The order of the low levels of H₅³⁺ (flat bow tie, R = 3 bohr)

Two electrons move in the continuum around fixed nuclei: the equilateral triangles H(1)–H(2)–H(3) and H(1)–H(4)–H(5), of side R, point in opposite directions from H(1), in one plane, with H(2) on the same side as H(4), where R = 3. In atomic units Ĥ = h₁ + h₂ + 1/r₁₂, with h = −∇²/2 − 1/r_H(1) − 1/r_H(2) − 1/r_H(3) − 1/r_H(4) − 1/r_H(5). Energies omit the nuclear repulsion, 6·1/3 + 2·1/5.196 + 2·1/6 ≈ 2.718. The point group is D2h, with H(1) at (0, 0, 0) and H(2) at (−2.60, 1.50, 0) and the others placed by symmetry. Levels are numbered 1¹Ag, 2¹Ag, … in each sector. How much of their order can be proved?

Bounds are rounded outwards (lower ones down, upper ones up). Gaps come from the printed numbers.

The states of h below −0.66 are counted by the eigenvalues above 1 of its Birman–Schwinger kernel. Expanding that in 1425 Sturmians, with a bound on the rest, shows that eigenvalue number 21 is at most 0.966, so there are only 20: 5×ag + 4×b₃u + 3×b₂u + 2×b₁g + 3×b₁u + b₂g + b₃g + au. Gaussian orbitals |i⟩ approximate those, and b₂g + ag + b₃u + b₂u more allow for correlation. Bounds on their residuals prove h ≥ Σ eᵢ|i⟩⟨i| − 0.66(1 − P), where P projects on all 24. These are the main ones used below, with their radius about the centre of charge, their mean inverse distance from each kind of centre (which shows where they sit) and their e:

orbital | √⟨r²⟩ | ⟨1/r_H(1)⟩ | ⟨1/r_H(2)⟩ | e
1ag | 1.89 | 0.91 | 0.36 | −1.8671
1b₃u | 2.94 | 0.39 | 0.45 | −1.6291
2ag | 2.97 | 0.63 | 0.43 | −1.4449
1b₂u | 3.04 | 0.38 | 0.43 | −1.4338
1b₁g | 3.3 | 0.34 | 0.47 | −1.3702
1b₁u | 2.8 | 0.44 | 0.29 | −1.1688
1b₂g | 3.6 | 0.32 | 0.29 | −0.9695

Without repulsion a configuration has its bare energy, the sum of its e. A state with an electron outside P is only known to lie above −1.8671 − 0.66 = −2.5271, a ceiling on every bound from these orbitals. Bazley's projection restores part of the repulsion: by Cauchy–Schwarz, 1/r₁₂ is at least the operator that is (Q r₁₂ Q)⁻¹ on a set Q of configurations and 0 elsewhere, so that replacement lowers every level. Here Q holds all 576 products, and the true Ĥ in the same space gives upper bounds (18 s). Each gap is relative to the level's distance below the one-electron ion at −1.867.

level | leading configuration (uncertified) | its bare energy | lower | upper | gap
1¹Ag | (1ag)² 79% | −1.8671 − 1.8671 = −3.7342 | −3.303 | −3.289 | 0.98%
1³B₃u | 1ag 1b₃u 95% | −1.8671 − 1.6291 = −3.4962 | −3.219 | −3.214 | 0.37%
1¹B₃u | 1ag 1b₃u 92% | −1.8671 − 1.6291 = −3.4962 | −3.101 | −3.085 | 1.3%
1³B₂u | 1ag 1b₂u 93% | −1.8671 − 1.4338 = −3.3009 | −3.013 | −3.006 | 0.61%
1³Ag | 1ag 2ag 98% | −1.8671 − 1.4449 = −3.3120 | −3.002 | −2.989 | 1.2%
2¹Ag | (1b₃u)² 63% | −1.6291 − 1.6291 = −3.2582 | −2.975 | −2.958 | 1.6%
1¹B₂u | 1ag 1b₂u 85% | −1.8671 − 1.4338 = −3.3009 | −2.968 | −2.957 | 1.0%
1¹B₁g | 1ag 1b₁g 76% | −1.8671 − 1.3702 = −3.2373 | −2.960 | −2.952 | 0.74%
1³B₁g | 1ag 1b₁g 92% | −1.8671 − 1.3702 = −3.2373 | −2.952 | −2.942 | 0.93%
2³B₃u | 1b₃u 2ag 94% | −1.6291 − 1.4449 = −3.0740 | −2.822 | −2.814 | 0.84%
3¹Ag | 1ag 2ag 60% | −1.8671 − 1.4449 = −3.3120 | −2.818 | −2.773 | 5.0%
2³B₁g | 1b₃u 1b₂u 89% | −1.6291 − 1.4338 = −3.0629 | −2.794 | −2.785 | 0.98%
2³B₂u | 1b₃u 1b₁g 85% | −1.6291 − 1.3702 = −2.9993 | −2.754 | −2.746 | 0.91%
1³B₁u | 1ag 1b₁u 94% | −1.8671 − 1.1688 = −3.0359 | −2.726 | −2.716 | 1.2%
2¹B₁g | 1b₃u 1b₂u 50% | −1.6291 − 1.4338 = −3.0629 | −2.725 | −2.702 | 2.8%
2¹B₂u | 1b₃u 1b₁g 45% | −1.6291 − 1.3702 = −2.9993 | −2.702 | −2.688 | 1.7%
2¹B₃u | 1b₃u 2ag 78% | −1.6291 − 1.4449 = −3.0740 | −2.695 | −2.672 | 2.9%
1¹B₁u | 1ag 1b₁u 86% | −1.8671 − 1.1688 = −3.0359 | −2.684 | −2.667 | 2.1%
4¹Ag | (1b₂u)² 63% | −1.4338 − 1.4338 = −2.8676 | −2.631 | −2.625 | 0.79%
3³B₃u | 1b₂u 1b₁g 98% | −1.4338 − 1.3702 = −2.8040 | −2.608 | −2.604 | 0.54%
3³B₂u | 2ag 1b₂u 86% | −1.4449 − 1.4338 = −2.8787 | −2.594 | −2.580 | 2.0%
1¹B₂g | 1ag 1b₂g 62% | −1.8671 − 0.9695 = −2.8366 | −2.592 | −2.586 | 0.83%

The same calculation puts every other level at −2.579 or above, so exactly 12·1 + 10·3 = 42 states lie lower, counting each level's spin and spatial degeneracy. The proved order is 1¹Ag < 1³B₃u < 1¹B₃u < 1³B₂u < 1³Ag < {2¹Ag, 1¹B₂u, 1¹B₁g, 1³B₁g} < {2³B₃u, 3¹Ag, 2³B₁g} < 2³B₂u < {1³B₁u, 2¹B₁g, 2¹B₂u, 2¹B₃u, 1¹B₁u} < 4¹Ag < 3³B₃u < {3³B₂u, 1¹B₂g}, with chains of overlapping enclosures in braces. Within braces, 2¹Ag and 1¹B₂u lie below 1³B₁g; 2³B₃u lies below 2³B₁g; 1³B₁u lies below 2¹B₂u and 2¹B₃u; 2¹B₁g lies below 2¹B₃u and 1¹B₁u; 2¹B₂u lies below 1¹B₁u. Repulsion puts 3³B₃u below 3³B₂u, although 1b₂u 1b₁g starts 0.0747 above 2ag 1b₂u.

Separate Temple–Lehmann bounds with correlated Gaussians narrow 1¹Ag to [−3.2923212, −3.2923006], 1³B₃u to [−3.2154873, −3.2154770], 1¹B₃u to [−3.0899101, −3.0898900], 2¹Ag to [−2.96265, −2.96221] and 3¹Ag to [−2.7883, −2.7868]. That sharpens the order to 1¹Ag < 1³B₃u < 1¹B₃u < 1³B₂u < 1³Ag < {1¹B₂u, 2¹Ag, 1¹B₁g, 1³B₁g} < 2³B₃u < {2³B₁g, 3¹Ag} < 2³B₂u < {1³B₁u, 2¹B₁g, 2¹B₂u, 2¹B₃u, 1¹B₁u} < 4¹Ag < 3³B₃u < {3³B₂u, 1¹B₂g}. Within braces, 1¹B₂u lies below 1³B₁g; 2¹Ag lies below 1¹B₁g and 1³B₁g; 1³B₁u lies below 2¹B₂u and 2¹B₃u; 2¹B₁g lies below 2¹B₃u and 1¹B₁u; 2¹B₂u lies below 1¹B₁u.

Where one configuration makes up at least half of both a triplet and a singlet of the same symmetry, the best of these enclosures test Hund's rule. The means are those of the pure configuration in each spin:

configuration | levels | ⟨r₁₂⟩ | ⟨1/r₁₂⟩ | singlet − triplet | lower level
1ag 1b₃u | 1³B₃u, 1¹B₃u | 3.79, 2.70 | 0.302, 0.468 | [0.1255669, 0.1255973] | triplet
1ag 1b₂u | 1³B₂u, 1¹B₂u | 3.60, 3.07 | 0.318, 0.417 | [0.038, 0.056] | triplet
1ag 2ag | 1³Ag, 3¹Ag | 3.36, 3.04 | 0.333, 0.526 | [0.2007, 0.2152] | triplet
1ag 1b₁g | 1³B₁g, 1¹B₁g | 3.59, 3.48 | 0.314, 0.370 | [−0.018, 0.000] | undecided
1b₃u 2ag | 2³B₃u, 2¹B₃u | 4.75, 2.76 | 0.257, 0.488 | [0.119, 0.150] | triplet
1b₃u 1b₂u | 2³B₁g, 2¹B₁g | 4.01, 3.73 | 0.286, 0.426 | [0.060, 0.092] | triplet
1ag 1b₁u | 1³B₁u, 1¹B₁u | 3.37, 2.96 | 0.346, 0.435 | [0.032, 0.059] | triplet